Tb²⁵⁺ with a weaker or stronger exclusion principle

Tb²⁵⁺ (zirconium-like terbium) has 40 electrons and a fixed nucleus, with H = Σᵢ(−½∇ᵢ² − 65/rᵢ) + W (continuum, nonrelativistic, atomic units), where W sums 1/rᵢⱼ over 780 pairs. Suppose that the electrons were fermions with g spin states: g = 2 is the real case, and g = 40 has the same lowest energy as bosons. Bound the lowest energy E(g) for g = 1, 2, 6, 8, 12 and 40.

Bounds on energies and on their ratios are rounded outwards (lower ones down, upper ones up). Gaps and percentages come from the printed numbers.

Without W, shell n holds gn² particles at −2112.5/n²:

g | shell populations | Σ 1/(2n²) | E(g) ≥
1 | 1, 4, 9, 16, 10 | 11/5 | −9295
2 | 2, 8, 18, 12 | 27/8 | −14260
6 | 6, 24, 10 | 59/9 | −27698
8 | 8, 32 | 8 | −33800
12 | 12, 28 | 19/2 | −40138
40 | 40 | 20 | −84500

Smearing the 40 electrons to Gaussians of width s lowers their repulsion, and their difference from a screening charge (charges q shaped like exp(−r²/a²)) has a positive Coulomb energy. Dropping that square gives Onsager's inequality W ≥ Σᵢu(rᵢ) − D, with u(r) = maxₛ[Σq erf(r/√(a² + s²))/r − 1/(√(2π)s)] and D = ΣΣqq′/√(π(a² + a′²)). That leaves independent electrons, whose lowest levels we add up. This holds for every g, with g(2l + 1) places in each level of −½∇² − 65/r + u.

For g = 1, (q, a) = (1.9, 0.038), (6.4, 0.11), (16.6, 0.29), (15, 0.68) gives D ≤ 1908.16 and, per electron, the lower bounds 1s −1933.59, 2s −379.45, 2p³ −372.98, 3s −122.27, 3p³ −118.54, 3d⁵ −111.13, 4s −50.18, 4p³ −48.19, 4d⁵ −44.31, 4f⁷ −38.84, 5s −25.51, 5p³ −24.50, 5d⁵ −22.58, 5f −20.00, so E(1) ≥ −5385.61 − 1908.16 ≥ −7294. Hartree–Fock for 1s 2s 2p³ 3s 3p³ 3d⁵ 4s 4p³ 4d⁵ 4f⁷ 5s 5p³ 5d⁵ 5f gives E(1) ≤ −7199.

For g = 2, (q, a) = (1.7, 0.023), (5.7, 0.064), (16.6, 0.17), (15.9, 0.44) gives D ≤ 2993.32 (the unrounded sum of self-energies near 50.1, 203, 647, 229 and cross terms near 161, 186, 69.2, 588, 230, 631) and, per electron, the lower bounds 1s² −1838.83, 2s² −323.41, 2p⁶ −310.80, 3s² −95.94, 3p⁶ −90.14, 3d¹⁰ −79.09, 4s² −39.94, 4p⁶ −37.49, 4d⁴ −33.03, so E(2) ≥ −8149.84 − 2993.32 ≥ −11144. Hartree–Fock for [Kr] 4d⁴ gives E(2) ≤ −10943.

For g = 6, (q, a) = (2.9, 0.015), (3.8, 0.033), (20.5, 0.085), (12.7, 0.26) gives D ≤ 6143.71 and, per electron, the lower bounds 1s⁶ −1603.92, 2s⁶ −225.66, 2p¹⁸ −198.27, 3s⁶ −67.46, 3p⁴ −59.65, so E(6) ≥ −15189.70 − 6143.71 ≥ −21334. Hartree–Fock for 1s⁶ 2s⁶ 2p¹⁸ 3s⁶ 3p⁴ gives E(6) ≤ −20799.

For g = 8, (q, a) = (2.7, 0.013), (4.7, 0.026), (22.5, 0.082), (10.2, 0.15) gives D ≤ 8084.31 and, per electron, the lower bounds 1s⁸ −1504.57, 2s⁸ −185.84, 2p²⁴ −154.26, so E(8) ≥ −17225.52 − 8084.31 ≥ −25310. Hartree–Fock for 1s⁸ 2s⁸ 2p²⁴ gives E(8) ≤ −24600.

For g = 12, (q, a) = (2.8, 0.011), (7.7, 0.023), (16.4, 0.079), (13.1, 0.14) gives D ≤ 9100.63 and, per electron, the lower bounds 1s¹² −1423.22, 2s¹² −179.74, 2p¹⁶ −147.30, so E(12) ≥ −21592.32 − 9100.63 ≥ −30693. Hartree–Fock for 1s¹² 2s¹² 2p¹⁶ gives E(12) ≤ −29823.

For g = 40, (q, a) = (4.9, 0.0098), (21.1, 0.021), (13.9, 0.042) gives D ≤ 25134.31 (the unrounded sum of self-energies near 977, 8458, 1835 and cross terms near 5034, 1782, 7048) and, per electron, the lower bounds 1s⁴⁰ −837.88, so E(40) ≥ −33515.20 − 25134.31 ≥ −58650. Hartree–Fock for 1s⁴⁰ gives E(40) ≤ −56215. By hand, 40 copies of exp(−ζr) with ζ = 65 − 5 × 39/16 = 52.8125 give −40ζ²/2 ≤ −55783.

Each gap, split by evaluating the steps in the determinant, against its exchange and self-interaction energy X (uncertified):

g | gap | gap/upper bound's size | smearing loss | dropped square | the rest | X | gap/X
1 | 95 | 1.3% | 35 | 59 | 1 | 170 | 0.56
2 | 201 | 1.8% | 88 | 110 | 3 | 214 | 0.94
6 | 535 | 2.6% | 239 | 291 | 5 | 312 | 1.7
8 | 710 | 2.9% | 313 | 390 | 7 | 359 | 2.0
12 | 870 | 2.9% | 377 | 486 | 7 | 387 | 2.2
40 | 2435 | 4.3% | 974 | 1439 | 22 | 637 | 3.8

Thomas–Fermi theory would make E proportional to g^(2/3), which ratios of the bounds can test.

g | (g/2)^(2/3) | E(g)/E(2), certified | that scaling is
1 | 0.630 | 0.645 to 0.667 | too small
6 | 2.080 | 1.866 to 1.950 | too large
8 | 2.520 | 2.207 to 2.313 | too large
12 | 3.302 | 2.676 to 2.805 | too large
40 | 7.368 | 5.044 to 5.360 | too large

So the exclusion principle costs Tb²⁵⁺ between 45071 and 47707 hartree.